Sums of squares for a spin-½ chain of period two with XXZ, ZZ, Z and X terms

Each cell n ∈ ℤ has two spins ½, with Pauli matrices (Xₙ, Yₙ, Zₙ) and (X′ₙ, Y′ₙ, Z′ₙ), and

H = Σₙ [−XₙX′ₙZₙ₊₁ − 0.25 Z′ₙZₙ₊₁ + 1.5 Z′ₙ + 0.5 Xₙ].

Bound the ground-state energy per cell, e, by writing H as a constant plus squares.

Bounds are rounded outwards (lower ones down, upper ones up), but values after ≈ are rounded to the nearest. Gaps come from the printed numbers.

Term by term, e ≥ −3.25. Anticommuting terms do better: (−X₁X′₁Z₂ + 1.5Z′₁)² = 3.25 and (−0.25Z′₁Z₂ + 0.5X₂)² = 0.3125, so e ≥ −√3.25 − √0.3125 ≥ −2.362.

A square A†A has a nonnegative mean, and a Pauli string's lies in [−1, 1]. Write ≃ for equality once summed over translates.
A = 9 + 8Z′₁ − 4X₁X′₁Z₂ has A†A = 161 + 144Z′₁ − 72X₁X′₁Z₂.
B = 5 + 4X₂ − 2Z′₁Z₂ − 2X₁X′₁Z₂ has B†B = 49 + 40X₂ − 20Z′₁Z₂ − 20X₁X′₁Z₂ ≃ 49 + 40X₁ − 20Z′₁Z₂ − 20X₁X′₁Z₂.
The summand of H is then ≃ (1/96) A†A + (1/80) B†B − 1099/480, so e ≥ −1099/480 ≈ −2.2896.

A better choice:
C = 3 + X₁ + 3Z′₁ + X₁Z′₁ − X₁X′₁Z₂ has C†C = 21 + 12X₁ + 20Z′₁ + 12X₁Z′₁ − 2X′₁Z₂ − 6X₁X′₁Z₂.
D = 6 − 2X₂ − 2Z′₁Z₂ − 6X₂Z′₂ − 2X₁X′₁Z₂ − 3X₂X′₂Z₃ has D†D = 93 − 24X₂ + 24Z′₂ − 24Z′₁Z₂ − 72X₂Z′₂ + 12X′₂Z₃ − 24X₁X′₁Z₂ − 36X₂X′₂Z₃ ≃ 93 − 24X₁ + 24Z′₁ − 72X₁Z′₁ + 12X′₁Z₂ − 24Z′₁Z₂ − 60X₁X′₁Z₂.
The summand of H is then ≃ (1/16) C†C + (1/96) D†D − 73/32, so e ≥ −73/32 ≈ −2.2813.

Matrix-product states of bond dimension χ give e ≤ −2.26294 (χ = 2) and −2.26309 (χ = 4 to 32). From its unrounded means, the best has ⟨C†C⟩ = 0.134 and ⟨D†D⟩ = 0.94. With their weights these contribute 0.0084 + 0.0098 = 0.0182, which up to rounding is its excess over −73/32. The best product state found has −2.11882, which puts the correlation energy at about 0.14427. Gaps to −2.26309 below are fractions of that.

A semidefinite program finds the best squares built from all strings, of limited length, in a window of sites (ordered 1, 1′, 2, …), with leftover terms of H bounded by their size:

most factors | most sites spanned | window | strings | e ≥ | gap | time
1 | 1 | 4 | 13 | −3.060 | 552% | 0.02 s
1 | 1 | 12 | 37 | −3.060 | 552% | 0.04 s
2 | 2 | 4 | 40 | −2.282 | 13% | 0.03 s
2 | 2 | 10 | 112 | −2.2673 | 2.9% | 0.7 s
2 | 3 | 6 | 100 | −2.2668 | 2.6% | 0.4 s
3 | 3 | 4 | 112 | −2.282 | 13% | 0.2 s
3 | 3 | 6 | 208 | −2.26347 | 0.26% | 5 s
2 | 3 | 10 | 184 | −2.2656 | 1.7% | 7 s

So −2.26347 ≤ e ≤ −2.26309. The lower bound comes from the row (3, 3, 6), by a separate certificate that is not printed. The row (2, 3, 6) falls from −2.2668 to −2.2679 when the squares may not use X′ₙZₙ₊₁ anywhere, −2.2675 without Y′ₙZₙ₊₁, −2.2673 without Yₙ, −2.2673 without XₙZ′ₙ, −2.2672 without Xₙ, −2.2671 without X′ₙXₙ₊₁, −2.2669 without X′ₙYₙ₊₁ and −2.2669 without Y′ₙYₙ₊₁. Other strings, which it uses no more than these, were not tested.

uncertified mean | best row's optimum | trial state
XₙX′ₙZₙ₊₁ | 0.366 | 0.364
Z′ₙZₙ₊₁ | 0.363 | 0.364
Z′ₙ | −0.924 | −0.925
Xₙ | −0.840 | −0.841
XₙZ′ₙ | 0.768 | 0.769
X′ₙZₙ₊₁ | −0.344 | −0.342